Choosing moments to bound the energy of a C₁₁H₁₁ anion with one hexagon in the Hubbard model

The neutral parent is C₁₁H₁₁, with the SMILES [CH2]C1=CC(=C)C=C(C=C)C1=C. Its 11 carbons, numbered in that order, have one π orbital each, and the 11 bonds are 1–2–3–4–5, 6–7–8–9, 10–11, 2–10, 4–6 and 7–10. The Hamiltonian is H = −t Σ hᵢⱼ + U Σ nᵢ↑nᵢ↓, where hᵢⱼ = Σσ (c†ᵢσ cⱼσ + h.c.) hops along a bond. Here t = 1 and U = 4, so energies are in units of t.

E₀ is the lowest energy of this finite lattice model with 12 π electrons. Which of eight families of constraints raise a lower bound on it most cheaply?

Bounds are rounded outwards (lower ones down, upper ones up), and in the table of candidates, shares between 1.5% and 2% are rounded down. Unless stated otherwise, gaps and percentages come from the printed numbers.

The Hückel levels are ±2.325, ±1.578, ±1.500, ±0.847, ±0.372 and 0, so 12 free electrons close a shell below a gap of 0.372, at a total of −13.24. With the interaction, the best determinant found, with Sᶻ = 1, gives E₀ ≤ −1.902, and a Lanczos vector of spin 0 over 213,444 determinants gives E₀ ≤ −3.251. Their difference, 1.349, serves as the correlation energy.

A ground state makes the matrix ⟨A†B⟩ positive semidefinite for A, B in any list of operators, and has ⟨A†(Σnᵢ − 12)⟩ = 0, so the least ⟨H⟩ under these conditions is a lower bound. The first list has 1, cᵢσ, nᵢ, nᵢ↑nᵢ↓, cᵢ↑cᵢ↓, the spins Sᵢ and their adjoints. Averaging over spin rotations leaves 407 unknown moments, and the bound is −9.243. No state has the optimal moments found. They make atom 8 empty, single and double with probabilities p₀ = 0.000, p₁ = 1.000 and p₂ = 0.000, for which Cauchy–Schwarz limits √(⟨h₇₈⟩² + ⟨h₈₉⟩²) to √(8p₁)(√p₀ + √p₂) = 0.00, yet they have √(0.857² + 1.792²) = 1.99.

At atom 2 the equations of motion are
  [c₂↑, H] = −c₁↑ − c₃↑ − c₁₀↑ + 4n₂↓c₂↑,
  [n₂↓c₂↑, H] = 4n₂↓c₂↑ − (n₂↓c₁↑ − S⁻₂c₁↓ + c†₁↓c₂↑c₂↓) − (n₂↓c₃↑ − S⁻₂c₃↓ + c†₃↓c₂↑c₂↓) − (n₂↓c₁₀↑ − S⁻₂c₁₀↓ + c†₁₀↓c₂↑c₂↓).
They suggest some of these eight candidates, each taken together with adjoints, spin-rotated images and i ↔ j:
- Hubbard operators: nᵢ↓cᵢ↑ on the 11 atoms
- bond hops: c†ᵢσ cⱼσ′ on the 11 bonds
- bond pairs: cᵢσ cⱼσ′ on the 11 bonds
- spin-dressed electrons: Sᶻᵢcⱼ↑ + S⁻ᵢcⱼ↓ on the 11 bonds
- charge-dressed electrons: nᵢcⱼ↑ on the 11 bonds
- exchange operators: Sᵢ·Sⱼ on the 11 bonds
- assisted hops: Σσ (nᵢ,−σ − ½)c†ᵢσ cⱼσ on the 11 bonds
- three-site density matrices: ρ ⪰ 0 on the 15 connected triples

Each round tries every candidate left. The table gives the share of the remaining gap that it closes, and in brackets the moments that it adds. Of those that close at least 2% and a third of the round's largest share, the best per added moment is kept. A row ends when its family is kept, and too large means over 3500 moments. Nothing tried in round 6 reaches 2%, so we stop there. Figures for sets whose bounds aren't printed use unrounded values.

candidate | round 1 | round 2 | round 3 | round 4 | round 5 | round 6
Hubbard operators | 79% (165)
bond hops | 72% (524) | 3% (502) | 4% (457) | 0.4% (367) | 0.2% (367) | <0.1% (367)
bond pairs | 38% (231) | 0% (209) | <0.1% (194) | 3% (149)
spin-dressed electrons | 0% (436) | 48% (601)
charge-dressed electrons | 48% (436) | 13% (601) | 10% (936) | 9% (756) | 7% (756)
exchange operators | 0% (253) | 0% (253) | <0.1% (253) | 0% (178) | 0% (178) | 0% (178)
assisted hops | 43% (914) | 3% (866) | 1% (866) | 2% (596) | 1.7% (596) | too large
three-site density matrices | 70% (1098) | 35% (1020) | 29% (855)

round | added | moments | largest block | seconds for the kept set | E₀ ≥ | gap/correlation energy
1 | Hubbard operators | 572 | 22 | 0.3 | −4.519 | 94%
2 | spin-dressed electrons | 1173 | 44 | 1.7 | −3.915 | 49%
3 | three-site density matrices | 2028 | 44 | 7.1 | −3.721 | 35%
4 | bond pairs | 2177 | 44 | 8.9 | −3.706 | 34%
5 | charge-dressed electrons | 2933 | 66 | 20 | −3.673 | 31%

The spin-dressed electrons work together with the Hubbard operators: they raise the bound by under 0.001 in round 1, but by 0.604 in round 2. Once the Hubbard operators are in, the gain from bond hops falls from 4.287 to 0.036. Leaving one family out of the final set multiplies its gap by 1.40 (Hubbard operators), 1.70 (spin-dressed electrons), 1.42 (three-site density matrices), 1.01 (bond pairs) and 1.08 (charge-dressed electrons).

Here are some uncertified moments of the optima found, beside the trial state's. Spin correlations are left out where the energy needn't fix them yet.

moment | round 1 | round 2 | round 5 | trial state
⟨n₁⟩ | 1.053 | 1.076 | 1.082 | 1.113
⟨n₂⟩ | 1.115 | 1.114 | 1.108 | 1.125
⟨n₃⟩ | 1.105 | 1.116 | 1.122 | 1.208
⟨n₄⟩ | 1.118 | 1.118 | 1.115 | 1.144
⟨n₅⟩ | 1.056 | 1.072 | 1.074 | 1.133
⟨n₁↑n₁↓⟩ | 0.086 | 0.115 | 0.121 | 0.150
⟨n₂↑n₂↓⟩ | 0.199 | 0.201 | 0.204 | 0.222
⟨n₃↑n₃↓⟩ | 0.147 | 0.172 | 0.186 | 0.268
⟨n₄↑n₄↓⟩ | 0.208 | 0.204 | 0.210 | 0.237
⟨n₅↑n₅↓⟩ | 0.085 | 0.108 | 0.110 | 0.165
⟨h₁₂⟩ | 1.115 | 1.080 | 1.035 | 1.039
⟨h₂₃⟩ | 0.967 | 0.960 | 0.976 | 1.009
⟨h₂,₁₀⟩ | 0.791 | 0.770 | 0.796 | 0.688
⟨h₃₄⟩ | 0.939 | 0.923 | 0.969 | 0.928
⟨h₄₅⟩ | 1.087 | 1.023 | 0.958 | 1.002
⟨S₁·S₂⟩ | – | −0.347 | −0.309 | −0.288
⟨S₂·S₃⟩ | – | −0.256 | −0.209 | −0.199
⟨S₂·S₁₀⟩ | – | −0.164 | −0.121 | −0.095
⟨S₃·S₄⟩ | – | −0.242 | −0.203 | −0.147

The mean occupations per one-electron orbital, each rounded on its own, are:

level | round 1 | round 2 | round 5 | trial state
−2.325 | 2.000 | 1.914 | 1.907 | 1.880
−1.578 | 1.941 | 1.877 | 1.869 | 1.854
−1.500 | 1.888 | 1.870 | 1.863 | 1.846
−0.847 | 1.742 | 1.755 | 1.750 | 1.726
−0.372 | 1.500 | 1.630 | 1.684 | 1.629
0.000 | 1.150 | 1.255 | 1.239 | 1.598
0.372 | 0.806 | 0.798 | 0.799 | 0.551
0.847 | 0.451 | 0.359 | 0.351 | 0.321
1.500 | 0.218 | 0.215 | 0.205 | 0.227
1.578 | 0.204 | 0.205 | 0.203 | 0.227
2.325 | 0.101 | 0.121 | 0.130 | 0.142

With the multipliers checked in interval arithmetic, the families kept give −3.673 ≤ E₀ ≤ −3.251. For other values of U, here is the bracket with the first list and Hubbard operators, and the share of it that one more family closes.

U | 1 | 2 | 8 | 16
E₀ ≤ | −10.146 | −7.494 | 2.855 | 12.225
E₀ ≥ | −10.399 | −8.154 | 1.139 | 10.401
bond hops | 1% | 2% | 2% | 1%
bond pairs | 0% | 0% | 0% | 0%
spin-dressed electrons | 57% | 52% | 48% | 49%
charge-dressed electrons | 21% | 15% | 15% | 29%
exchange operators | 0% | 0% | 0% | 0%
assisted hops | <0.1% | 1% | 15% | 43%
three-site density matrices | 31% | 30% | 49% | 67%